H in a cavity of radius 1.5 and in an electric field of 5: finding a lower bound with a short, complete proof

An electron moves at distance r from a nucleus of charge 1 fixed at the origin. An electric field of 5 is parallel to z. A hard wall confines it to r ≤ 1.5. E is the ground-state energy. In atomic units
  H = −∇²/2 + V, with V = 5z − 1/r.
A large variational calculation gives a computed E, which guides the searches but is not used in the proofs. The task is to prove a lower bound without a basis set, and to find an upper bound.

The configurations are |z| ≤ r with r ≤ 1.5. The lowest state is unique and has no nodes, so it is a function of r and z. With Δ = ∇²,
  |∇r|² = 1, |∇z|² = 1, ∇r·∇z = z/r, Δr = 2/r, Δz = 0.

The local energy of φ = exp(−S) is
  W = Hφ/φ = V + ΔS/2 − |∇S|²/2.
For any state ψ of this form, integration by parts gives ⟨ψ|H − W|ψ⟩ = ∫|∇ψ − ψ∇φ/φ|²/2 ≥ 0, so E ≥ inf W (Barta's inequality). Here S must be finite inside the region. It may have cusps, but no kink across a surface, which would add a delta function to W. To be checked by hand, the proof must be short, so allow at most 25 terms in the numerator of W minus a constant, as one fraction in r and z. Limits are for ε → 0⁺. Proved bounds are rounded outwards.

A beam search adds simple terms to S one at a time, within that limit, with constants sized from the variational calculation. At each step it keeps up to three forms of S, judged by their gap to the computed E and the length of the numerator, and in all it tries about 55. The steps below retrace the start of the winning form, and show in hindsight that all but the last fall short of the final bound. Each new term is compared with others that are picked afterwards, from those that do clearly worse, or from the best few of those that are too long for the search.

Start with S = αr + βz + γ ln(1.5 − r), for which
  W = (α − 1)/r − β²/2 + 5z − γ/(r(1.5 − r)) − γ/(2(1.5 − r)²) − (α − γ/(1.5 − r))²/2 − βz(α − γ/(1.5 − r))/r.
A search over simple configurations finds a few that bound inf W from above.
  At r = 1.4, z = 1.4 (along +z), W is W₁ = −α²/2 − αβ + 10αγ − β²/2 + 10βγ − 50γ² + 5α/7 − 400γ/7 + 44/7.
  At r = 1, z = −1 (along −z), W is W₂ = −α²/2 + αβ + 2αγ − β²/2 − 2βγ − 2γ² + α − 4γ − 6.
So inf W ≤ 7W₁/192 + 185W₂/192 = −α²/2 + 89αβ/96 + 55αγ/24 − β²/2 − 25βγ/16 − 15γ²/4 + 95α/96 − 95γ/16 − 533/96, which is concave. Whatever the coefficients, that is at most −2.

Some candidates for a term δf, with all the coefficients optimized (computed):
  f | terms in the numerator | best δ | inf W
  z² | 12 | −0.21 | −2.03
  r²z | 18 | −0.17 | −1.64
  rz | 14 | −0.23 | −1.93
  z²/(0.5 + r) | 31 | −0.46 | −1.92
  ln(0.5 + r² − z²) | 36 | 0.13 | −2.01
Another candidate within the limit, r³z, does better at this step. But the winning form has f = r²z, for which Δf = 10z, so that S = αr + βz + γ ln(1.5 − r) + δr²z.
The winning form has three more terms, rz, r² − z² and z², which raise inf W to about −1.086 (computed). But no short proof is found beyond this step, so stop here.
This step's optimum has α ≈ 0.541, β ≈ 1.64, γ ≈ −0.988 and δ ≈ −0.169. To leave room to round the coefficients, aim for E ≥ −1.7. No short proof of that is found, so settle for E ≥ −1.9. The best bound proved along the way is E ≥ −1.12, with S = 7r/20 + 29z/20 − ln(1.5 − r) − r²z/2 + 11rz/20 + (r² − z²)/15, but its proof is not short enough to check by hand.

Round the coefficients to fractions one at a time, optimizing the rest again. Repeat with larger denominators, and keep the shortest proof found. With S = 2r/5 + 23z/15 − ln(1.5 − r) − r²z/5,
  ∂S/∂r = 2/5 − 2rz/5 + 1/(1.5 − r) = 2(8 − 2r − 3rz + 2r²z)/(5(3 − 2r))
  ∂S/∂z = 23/15 − r²/5
  ΔS = 4/(5r) − 2z + 2/(r(1.5 − r)) + 1/(1.5 − r)²
Multiply W + 1.9 by D = 450r(3 − 2r)², which is positive, one part at a time:
  D(V + 1.9) = −4050 + 13095r − 12060r² + 20250rz + 3420r³ − 27000r²z + 9000r³z
  DΔS/2 = 4320 − 3060r + 720r² − 4050rz + 5400r²z − 1800r³z
  D|∇S|²/2 = 36r(8 − 2r − 3rz + 2r²z)² + 12z(23 − 3r²)(3 − 2r)(8 − 2r − 3rz + 2r²z) + r(23 − 3r²)²(3 − 2r)²
    = 7065r + 6624z − 7500r² − 6072rz + 1018r³ − 1488r²z − 2484rz² + 1656r⁴ + 2376r³z + 3312r²z² − 471r⁵ − 432r⁴z − 456r³z² − 108r⁶ − 864r⁴z² + 36r⁷ + 288r⁵z²
  N = D(W + 1.9) = 270 + 2970r − 6624z − 3840r² + 22272rz + 2402r³ − 20112r²z + 2484rz² − 1656r⁴ + 4824r³z − 3312r²z² + 471r⁵ + 432r⁴z + 456r³z² + 108r⁶ + 864r⁴z² − 36r⁷ − 288r⁵z²
Put r = 3/2 − 3v/2 and z = 3/2 − 3v/2 − 3w + 3vw, with 0 ≤ v ≤ 1 and 0 ≤ w ≤ 1. Then
  32N = 27vN₁
  N₁ = 400 + 42615v + 1760w − 90755v² − 77600vw + 27486v³ + 151008v²w + 16416vw² + 46818v⁴ + 17280v³w − 2592v²w² − 32805v⁵ − 185760v⁴w − 114048v³w² + 6561v⁶ + 116640v⁵w + 193536v⁴w² − 23328v⁶w − 116640v⁵w² + 23328v⁶w²
    = (1 − w)²N₂ + 2w(1 − w)N₃ + w²N₄
  N₂ = 400 + 42615v − 90755v² + 27486v³ + 46818v⁴ − 32805v⁵ + 6561v⁶
    Its terms come closest to cancelling near v = 0.93, so try simple squares, including some that are small there, and choose among them by linear programming:
    = 10v(28 + v)(9 − 10v)² + 5(1 − v)²(17 + 1342v⁴ + 200v⁵) + (1 − v)²(1 − v²)(300 + 20705v + 160v² + 1001v³) + 15 + 5v³ + 9v⁶ + v⁷
  N₃ = 1280 + 3815v − 15251v² + 36126v³ − 46062v⁴ + 25515v⁵ − 5103v⁶ = 19264v³(1 − v)²/3 + 8(1 − v²)(480 + 375v + 201v² + 172v⁵)/3 + 2351v(1 − v)⁵ + 1376v(1 − v)⁶/3 + 16v/3 + 944v³/3
  N₄ = 2160 − 18569v + 57661v² − 69282v³ + 54594v⁴ − 32805v⁵ + 6561v⁶ = 40(13 + 5v²)(2 − 9v + 7v²)² + v²(1 − v)(92 + 3530v + 10844v² + 3239v³) + 80 + 151v + 89v²
In the final forms, every term is a product of squares and of factors that are nonnegative in the allowed ranges, so W ≥ −1.9 everywhere, and E ≥ −1.9.

For an upper bound, try ψ = P, with P equal to (1.5 − r) times a polynomial. With the parameters optimized (computed), a constant polynomial gives 0.556. Add up to three more terms, one at a time, for as long as each closes at least 5% of the gap to the computed E and leaves the working short.
For the first of them, eight candidates are tried. The best, and a few of those that do clearly worse, would give:
  r²: 0.451
  rz: −0.398
  z: −0.715
Keep z.
The other seven are tried for the next term, and are listed in the same way:
  z²: −0.862
  r²: −0.715
  rz²: −0.809
  r: −0.716
Keep z².
The other six are tried for the next term, and are listed in the same way:
  r³: −0.921
  r: −0.911
  r²z: −0.889
Keep r³.

Take S = 0 and P = (1.5 − r)(4 − 6z + 4z² − r³). By the variational principle E ≤ ⟨WP² + |∇P|²/2⟩/⟨P²⟩, where ⟨X⟩ is the mean of X over the allowed region. Here
  W = V + ΔS/2 − |∇S|²/2 = 5z − 1/r
  P² = 36 − 48r − 108z + 16r² + 144rz + 153z² − 18r³ − 48r²z − 204rz² − 108z³ + 24r⁴ + 27r³z + 68r²z² + 144rz³ + 36z⁴ − 8r⁵ − 36r⁴z − 18r³z² − 48r²z³ − 48rz⁴ + 9r⁶/4 + 12r⁵z + 24r⁴z² + 16r²z⁴ − 3r⁷ − 8r⁵z² + r⁸
  |∇P|²/2 = 97/2 + 36z/r − 54r − 102z²/r − 156z + 36r² + 369rz/2 + 108z³/r + 174z² − 16r³ − 138r²z − 150rz² − 48z⁴/r − 96z³ + 81r⁴/8 + 48r³z + 134r²z² + 40z⁴ − 18r⁵ − 48r³z² + 8r⁶
Averaged over directions, z → 0, z² → r²/3, z³ → 0, z⁴ → r⁴/5 and z⁵ → 0. The radial integral has the weight r², with r from 0 to 1.5. Every integrand is then a polynomial.
With the exact means, ⟨P²⟩ ≈ 6.003 and ⟨WP² + |∇P|²/2⟩ ≈ −5.500, which proves E ≤ −0.916.

Together, −1.9 ≤ E ≤ −0.916, a window of 0.984.